Quantum Max Cut on a graph with 7 vertices and 11 edges

On 7 qubits, hᵢⱼ = (1 − SWAPᵢⱼ)/2 projects on a singlet. Bound the top eigenvalue λ of Σ hᵢⱼ over the 11 edges 1–2, 1–4, 2–3, 2–4, 2–5, 3–4, 4–5, 4–6, 4–7, 5–6, 6–7.

Bounds are rounded outwards (lower ones down, upper ones up). Percentages come from the printed bounds, and the share of λ that the matching achieves is rounded down.

Any state's score bounds λ from below. A maximum cut, {1,3,5,7} | {2,4,6}, misses 2–4, 4–6, and scores 9/2 as a product state. Singlets on the matching 2–3, 4–7, 5–6 leave 1/4 on the other edges, and score 3 + 8/4 = 5.

From above, a star of d edges has Σh ≤ (d+1)/2, so the positive parts of 2⟨h⟩ − 1 form a fractional matching. Its dual, yᵢ + yⱼ ≥ 1 with y = 1 on {2,4,6} (0 elsewhere), gives λ ≤ (11 + 3)/2 = 7.

Squares of Hermitian operators are nonnegative, and expand by h² = h and {hᵢⱼ, hᵢₖ} = (hᵢⱼ + hᵢₖ − hⱼₖ)/2.
  (2 − (h₁₂ + h₂₃ + h₂₄ + h₂₅))² = 4 − 1.5(h₁₂ + h₂₃ + h₂₄ + h₂₅) − 0.5(h₁₃ + h₁₄ + h₁₅ + h₃₄ + h₃₅ + h₄₅), weight 200
  (2 − (h₁₄ + h₃₄ + h₄₇))² = 4 − 2(h₁₄ + h₃₄ + h₄₇) − 0.5(h₁₃ + h₁₇ + h₃₇), weight 22
  (8 − 4(h₁₄ + h₃₄) − h₂₄ − 2h₄₅ − 3h₄₇)² = 64 − 28(h₁₄ + h₃₄) − 8.5h₂₄ − 16h₄₅ − 22.5h₄₇ − 2(h₁₂ + h₂₃) − 8h₁₃ − 4(h₁₅ + h₃₅) − 6(h₁₇ + h₃₇) − h₂₅ − 1.5h₂₇ − 3h₅₇, weight 6
  (3 − (h₂₅ + h₄₅) − 2h₅₆)² = 9 − 3.5(h₂₅ + h₄₅) − 6h₅₆ − 0.5h₂₄ − (h₂₆ + h₄₆), weight 1
  (9 − 4h₄₆ − 6h₅₆ − 5h₆₇)² = 81 − 34h₄₆ − 45h₅₆ − 40h₆₇ − 12h₄₅ − 10h₄₇ − 15h₅₇, weight 6
  (3 − 2(h₄₅ + h₄₆ + h₅₆))² = 9 − 6(h₄₅ + h₄₆ + h₅₆), weight 6
  (3 − 2(h₄₆ + h₄₇ + h₆₇))² = 9 − 6(h₄₆ + h₄₇ + h₆₇), weight 12
The weighted sum is ≥ 0, with constant 200×4 + 22×4 + 6×64 + 9 + 6×81 + 6×9 + 12×9 = 1929. Dropping non-edges, each coefficient of −h should reach 312:
  1–2, 2–3: 200×1.5 + 6×2 = 312
  1–4, 3–4: 200×0.5 + 22×2 + 6×28 = 312
  2–4: 200×1.5 + 6×8.5 + 0.5 = 351.5
  2–5: 200×1.5 + 6×1 + 3.5 = 309.5, short by 2.5
  4–5: 200×0.5 + 6×16 + 3.5 + 6×12 + 6×6 = 307.5, short by 4.5
  4–6: 1 + 6×34 + 6×6 + 12×6 = 313
  4–7: 22×2 + 6×22.5 + 6×10 + 12×6 = 311, short by 1
  5–6: 6 + 6×45 + 6×6 = 312
  6–7: 6×40 + 12×6 = 312
Since h ≤ 1, λ ≤ (1929 + 8)/312 < 6.2084.

Diagonalization certifies 5.93764 ≤ λ ≤ 5.93765. Measured from the lower end, the stars are 18% off and these squares 4.6%. At level k of a hierarchy, a semidefinite program finds the best sum of squares of degree-k polynomials in Paulis or swaps:
  Pauli level 1 (16 moments): λ ≤ 8.0001, 35% off
  swap level 1 (81 moments): λ ≤ 5.9512, 0.23% off
  Pauli level 2 (81 moments): λ ≤ 5.9390, 0.023% off
  swap level 2 (141 moments, 0.6 s): λ ≤ 5.93765, <0.001% off

Uncertified ⟨h⟩ at swap level 1 (in brackets, the top eigenstate), for one edge of each symmetry class: 0.69 (0.69) on 1–2, 0.64 (0.65) on 1–4, 0.02 (0.01) on 2–4, 0.59 (0.58) on 2–5, 0.56 (0.59) on 4–5, 0.10 (0.07) on 4–6, 0.55 (0.53) on 4–7, 0.67 (0.65) on 5–6, 0.80 (0.83) on 6–7.

Total spin 7/2 scores 0. For each lower total spin S, the top eigenvalue, and its bound from swap level 1 with ⟨hS²⟩ = S(S+1)⟨h⟩ imposed:
  S = 5/2, irrep [6,1], dimension 7 − 1 = 6: 3.5; bound 3.501
  S = 3/2, irrep [5,2], dimension 21 − 7 = 14: x/2 ≈ 5.107, where x³ − 24x² + 188x − 482 = 0; bound 5.108
  S = 1/2, irrep [4,3], dimension 35 − 21 = 14: 5.938; bound 5.942
Only S = 1/2 has a bound reaching λ.

By the printed squares alone, the matching achieves 5/6.2084 ≥ 80.5% of λ.